Temple and Schur bounds for Cr₃Fe₂ as an edge-capped square

Sites 1, 3 are Fe³⁺ (s = 5/2); sites 2, 4, 5 are Cr³⁺ (s = 3/2). H = Σ J Sᵢ·Sⱼ over 6 bonds (model values, cm⁻¹):
J = 40 on 3–4
J = 35 on 1–2
J = 30 on 1–4, 1–5, 2–3
J = 4 on 2–5
Bound E(S), the lowest energy of total spin S, and find the ground state's spin.

Bounds are rounded outwards (lower ones down, upper ones up), and the squared elements w and the terms of Schur's sum are rounded up. Errors and differences come from the printed numbers.

With S(…) summing spins, H is H₀ = 4 S₂·S₅ + 30 S(1,3)·S(2,4,5) plus V = 5 S₁·S₂ + 10 S₃·S₄ − 30 S₃·S₅. If S(1,3), S(2,5) and S(2,4,5) have spins a, b and c, H₀ has Kambe's levels ε = −15 a(a+1) + 2 b(b+1) − 15 c(c+1) + 15 S(S+1) − 15. Piece by piece,
  5 S₁·S₂ ≥ −5×(3/2)×(5/2 + 1) = −26.25
  10 S₃·S₄ ≥ −10×(3/2)×(5/2 + 1) = −52.5
  −30 S₃·S₅ ≥ −30×(5/2)×(3/2) = −112.5
So V ≥ −26.25 − 52.5 − 112.5 = −191.25.

By Weyl, a sector's nth level is at least its nth ε − 191.25; ρ is this bound for n = 2. Its first Kambe state has ⟨H⟩ = η ≥ E, where each bond of V adds J × projection factors × the dot product of the groups it joins. V's squared elements w to other states follow from 6j symbols, and only nonzero ones are listed. Temple gives E ≥ η − Σw/(ρ − η) if η < ρ. The Schur complement gives E ≥ L if L < ρ and Σ w/(ε − 191.25 − L) ≤ η − L.

S = 1/2, 24 multiplets: (a, b, c) = (5, 3, 9/2) at ε = −801, (4, 3, 9/2) at −651, (4, 2, 7/2) at −528, (4, 3, 7/2) at −516, …
  η = −801 + 5×(1/2)×(1/3)×(−27) + 10×(1/2)×(1/3)×(−27) − 30×(1/2)×(1/3)×(−27) = −733.5, and ρ = −842.25.
  To (4, 3, 9/2) at −651: w = (5 − 10 + 30)²×11/144 < 47.75
  To (4, 2, 7/2) at −528: w = (5 − 30)²×55/48 < 716.2
  To (4, 3, 7/2) at −516: w = (5 + 2×10 + 30)²×55/144 < 1156
  Temple fails, as η ≥ ρ.
  Schur: L = −842.76 works, as 47.75/0.51 + 716.2/123.51 + 1156/135.51 ≤ 93.628 + 5.799 + 8.531 = 107.958 ≤ 109.26.

S = 3/2, 43 multiplets: (a, b, c) = (5, 3, 9/2) at ε = −756, (5, 2, 7/2) at −633, (5, 3, 7/2) at −621, (4, 3, 9/2) at −606, …
  η = −756 + 5×(1/2)×(1/3)×(−51/2) + 10×(1/2)×(1/3)×(−51/2) − 30×(1/2)×(1/3)×(−51/2) = −692.25, and ρ = −824.25.
  To (5, 2, 7/2) at −633: w = (5 + 30)²×3/8 < 459.4
  To (5, 3, 7/2) at −621: w = (5 − 2×10 − 30)²×1/8 < 253.2
  To (4, 3, 9/2) at −606: w = (5 − 10 + 30)²×8/27 < 185.2
  To (4, 2, 7/2) at −483: w = (5 − 30)²×77/72 < 668.5
  To (4, 3, 7/2) at −471: w = (5 + 2×10 + 30)²×77/216 < 1079
  Temple fails, as η ≥ ρ.
  Schur: L = −828.66 works, as 459.4/4.41 + 253.2/16.41 + 185.2/31.41 + 668.5/154.41 + 1079/166.41 ≤ 104.173 + 15.43 + 5.897 + 4.33 + 6.484 = 136.314 ≤ 136.41.

S = 5/2, 52 multiplets: (a, b, c) = (5, 3, 9/2) at ε = −681, (5, 2, 7/2) at −558, (5, 3, 7/2) at −546, (4, 3, 9/2) at −531, …
  η = −681 + 5×(1/2)×(1/3)×(−23) + 10×(1/2)×(1/3)×(−23) − 30×(1/2)×(1/3)×(−23) = −623.5, and ρ = −749.25.
  To (5, 2, 7/2) at −558: w = (5 + 30)²×91/96 < 1161.2
  To (5, 3, 7/2) at −546: w = (5 − 2×10 − 30)²×91/288 < 639.85
  To (4, 3, 9/2) at −531: w = (5 − 10 + 30)²×91/144 < 394.97
  To (4, 2, 7/2) at −408: w = (5 − 30)²×91/96 < 592.45
  To (4, 3, 7/2) at −396: w = (5 + 2×10 + 30)²×91/288 < 955.82
  Temple fails, as η ≥ ρ.
  Schur: L = −761.74 works, as 1161.2/12.49 + 639.85/24.49 + 394.97/39.49 + 592.45/162.49 + 955.82/174.49 ≤ 92.9704 + 26.127 + 10.0018 + 3.6461 + 5.4778 = 138.2231 ≤ 138.24.

S = 7/2, 52 multiplets: (a, b, c) = (5, 3, 9/2) at ε = −576, (5, 2, 7/2) at −453, (5, 3, 7/2) at −441, (4, 3, 9/2) at −426, …
  η = −576 + 5×(1/2)×(1/3)×(−39/2) + 10×(1/2)×(1/3)×(−39/2) − 30×(1/2)×(1/3)×(−39/2) = −527.25, and ρ = −644.25.
  To (5, 2, 7/2) at −453: w = (5 + 30)²×105/64 < 2009.8
  To (5, 3, 7/2) at −441: w = (5 − 2×10 − 30)²×35/64 < 1107.5
  To (4, 3, 9/2) at −426: w = (5 − 10 + 30)²×28/27 < 648.15
  To (4, 2, 7/2) at −303: w = (5 − 30)²×455/576 < 493.71
  To (4, 3, 7/2) at −291: w = (5 + 2×10 + 30)²×455/1728 < 796.52
  Temple fails, as η ≥ ρ.
  Schur: L = −667.11 works, as 2009.8/22.86 + 1107.5/34.86 + 648.15/49.86 + 493.71/172.86 + 796.52/184.86 ≤ 87.9178 + 31.77 + 12.9994 + 2.8562 + 4.3088 = 139.8522 ≤ 139.86.

Diagonalization certifies −742.4328 ≤ E(1/2) ≤ −742.4327. Errors from that upper end, relative to η − E ≈ −733.5 + 742.4327 = 8.9327, with Schur and Ritz keeping the lowest Kambe states exactly:
  Weyl: ≥ −992.25 (2797%)
  1 state: ≥ −842.76 (1123%), ≤ −733.5 (100%)
  2 states: ≥ −768.81 (295%), ≤ −733.84 (96.2%)
  3 states: ≥ −763.25 (233%), ≤ −737.03 (60%)
  5 states: ≥ −742.86 (4.8%), ≤ −741.87 (6.3%)
  9 states: ≥ −742.4418 (0.10%), ≤ −742.407 (0.29%)
  16 states: ≥ −742.4329 (<0.01%), ≤ −742.4323 (<0.01%)
With the true second level, about −614.3, in place of ρ, Temple's formula would give −733.5 − 1919.95/119.2 ≈ −749.61, an error of 80%.

For other spins Weyl gives E(9/2) ≥ −632.25 from (5, 3, 9/2), E(11/2) ≥ −467.25 from (5, 3, 9/2), E(13/2) ≥ −272.25 from (5, 3, 9/2), and no less for the rest. That leaves S = 1/2, 3/2 and 5/2 open. With every sector diagonalized, E(1/2) ≤ −742.4327 and any other spin has E ≥ −711.826, so 1/2 is lowest, by at least 30.6067 cm⁻¹.